Proving the ground-state spin of a seven-site cluster with 11 bonds as a site energy varies

The seven sites have one orbital each, and the 11 bonds are 1–2–3–4–5–6, 1–7, 2–7, 3–5, 3–6, 3–7 and 4–6. The Hamiltonian is H = −t Σ hᵢⱼ + U Σ nᵢ↑nᵢ↓, where hᵢⱼ = Σσ (c†ᵢσ cⱼσ + h.c.) hops along a bond. Here t = −1 and U = 4, so energies are in units of |t|.

Let H(λ) be this Hamiltonian with the energy of sites 4, 5 and 6 lowered by λ. E(S) is the finite model's lowest energy with four electrons and total spin S. Which spin is lowest at each point of 1.5 ≤ λ ≤ 4?

Lower bounds are rounded down, intervals where the spin is proved are rounded inwards, and those that contain a crossing outwards. Percentages come from the printed intervals.

Values on a grid prove nothing in between, but each E is a minimum of functions linear in λ, and so is concave. It therefore lies above the chord through any two lower bounds, between their points, and below the straight line ⟨H(λ)⟩ of any one trial state, whose slope is that state's occupation of the shifted sites, with a minus sign. The lower bounds below come from verified Cholesky factorizations (the numbers of multiplets are 196 for S = 0 and 210 for S = 1; 0.3 s in all), and the lines from the lowest state at each point, rounded upwards.

λ | E(0) ≥ | line above E(0) | E(1) ≥ | line above E(1) | other spins ≥
1.5 | −8.1135 | −4.1661 − 2.6315λ | −8.4089 | −4.9581 − 2.3004λ | −8.0929
2.2 | −10.0432 | −3.759 − 2.8564λ | −10.0682 | −4.6845 − 2.4471λ | −9.6776
2.26 | −10.2150 | −3.7308 − 2.869λ | −10.2155 | −4.6528 − 2.4613λ | −9.8171
2.5 | −10.9090 | −3.6282 − 2.9122λ | −10.8131 | −4.5145 − 2.5194λ | −10.3815
3 | −12.3822 | −3.4528 − 2.9764λ | −12.2626 | −3.0917 − 3.0569λ | −11.5927
4 | −15.4053 | −3.1375 − 3.0669λ | −15.3761 | −2.6541 − 3.1804λ | −14.3136

The lines above E(0) from λ = 3 and 4 meet at λ ≈ 3.48398, at a height of −13.8225. The nearest rival chord, under E(1), is at −13.7695 there and clears both ends too, so S = 0 on that whole interval. Between λ = 1.5 and 2.2, the chord under E(0) minus the line −4.9581 − 2.3004λ above E(1) goes from 0.2952 to −0.02422, which gives S = 1 from 1.5 up to 2.146. Between λ = 2.5 and 2.26, the chord under E(1) minus the line −3.6282 − 2.9122λ above E(0) goes from 0.0956 to −0.005728, which gives S = 0 from 2.5 down to 2.274. The points were chosen one at a time, each near the middle of a long stretch that was still open. Using every interval's chords and the lines from its two ends, they decide this much:

point added | proved | share of the range left open
1.5 and 4 | S = 1 on (1.5, 1.97); S = 0 on (3.9, 4) | 77%
3 | S = 1 on (1.5, 2.04); S = 0 on (2.71, 4) | 27%
2.5 | S = 1 on (1.5, 2.15); S = 0 on (2.32, 4) | 6.8%
2.2 | S = 1 on (1.5, 2.256); S = 0 on (2.268, 4) | 0.48%
2.26 | S = 1 on (1.5, 2.2607); S = 0 on (2.2621, 4) | 0.056%

The triplet and the singlet cross somewhere in 2.2607 ≤ λ ≤ 2.2621. At λ = 2.26 their lines' slopes are −2.4613 and −2.869, so raising λ favours the singlet.